Casimir inequalities for a spin-(½, 1, ½, ½) Heisenberg branched chain with four sites and three pendant spins per cell

Each cell n ∈ ℤ has spins aₙ, bₙ, cₙ and dₙ of lengths ½, 1, ½ and ½ (ħ = 1), and

H = Σₙ [aₙ·bₙ + bₙ·cₙ + bₙ·dₙ + bₙ·bₙ₊₁].

Bound the ground-state energy per cell, e, in exact rationals by adding angular momenta.

Bounds and percentage ranges are rounded outwards (lower ends down, upper ends up), but a fraction's decimal after ≈ is rounded to the nearest. The gap and percentages come from the printed bounds.

Averaged over n, let x = ⟨aₙ·bₙ + bₙ·cₙ + bₙ·dₙ⟩/3 and y = ⟨bₙ·bₙ₊₁⟩, so that e = 3x + y. A block here is two groups of spins, with one coupling inside each and one between them. The pairs in a group of total length A add up to [A(A + 1) − Σs(s + 1)]/2, and groups of lengths A ≥ B have a scalar product in [−B(A + 1), AB]. A block's lowest level, averaged over its images under the lattice's symmetries, is a linear inequality on the means, and a linear program combines these.

Single bonds give x ≥ −1 and y ≥ −2, so e ≥ −3 − 2 = −5.

Blocks of three spins:
- b₂·(b₁ + b₃) ≥ −1×(2 + 1), so y ≥ −3/2 (the last optimum had −2).
Then e = 3x + y ≥ −3 − 3/2 = −9/2 = −4.5. An optimal point is x = −1, y = −3/2.

Blocks of four spins:
- b₁·(a₁ + c₁ + d₁) ≥ −1×(3/2 + 1), so x ≥ −5/6 (was −1).
- b₂·(b₁ + a₂ + b₃) ≥ −1×(5/2 + 1), so x + 2y ≥ −7/2 (was −4).
Then e = (5/2)x + (1/2)(x + 2y) ≥ −25/12 − 7/4 = −23/6 ≈ −3.8333. An optimal point is x = −5/6, y = −4/3.

Blocks of five spins:
- b₁·(a₁ + c₁ + d₁ + b₂) ≥ −1×(5/2 + 1), so 3x + y ≥ −7/2 (was −23/6).
Then e = (3x + y) ≥ −7/2 = −3.5. An optimal point is x = −3/4, y = −5/4. Such blocks of six gain nothing in x and y alone.

All two-group blocks of up to six among nine consecutive spins (ordered a₁, b₁, c₁, d₁, a₂, …), with 10 unknowns, stay at −7/2.

From above, take products of blocks in which two groups at full length are coupled to their least total spin. The projection theorem gives the moments, and a bond between blocks has their product. Periods of 1 and 2 cells were searched.
- Single spins, repeated every two cells: point a₁, c₁, d₁, b₂ up and b₁, a₂, c₂, d₂ down. Then x = −1/2 and y = −1, so e ≤ −5/2 = −2.5.
- Pairs: nothing lower was found.
- Up to five spins, repeated every two cells: couple a₂ + c₂ + d₂ + b₃ (spin 5/2) with b₂ to total spin 3/2, pointing down, so that, for example, ⟨a₂·b₂⟩ = −7/10, ⟨b₂·b₃⟩ = −7/5, ⟨aᶻ₂⟩ = −21/50, ⟨bᶻ₃⟩ = −21/25 and ⟨bᶻ₂⟩ = 3/5; point a₁, c₁, d₁ up. Then x = (−3×21/50 − 3×7/10)/6 = −14/25 and y = (−63/125 − 7/5)/2 = −119/125, so e ≤ −329/125 = −2.632.

Numerically, weighted clusters of 11 spins certify e ≥ −3.286 (0.5 s for the best cluster tried), and a matrix-product state of bond dimension 32 certifies e ≤ −3.171 (1 s). The gap between the rational bounds −7/2 and −329/125 is 0.868, about 27% of |e| ≈ 3.171. By the numerical bounds, the rational lower bound's own error is 24 to 38% of that gap.

The matrix-product state has x = −0.723 and y = −1.001 (uncertified).

With coupling J on the y bonds, e = 3x + Jy. Other blocks then matter too:
- b₂·(b₁ + a₂ + c₂ + d₂ + b₃) ≥ −1×(7/2 + 1), so 3x + 2y ≥ −9/2.

J | optimal x, y | e ≥
0 to 2 | −5/6, −1 | −5/2 − J
2 to 4 | −1/2, −3/2 | −3/2 − (3/2)J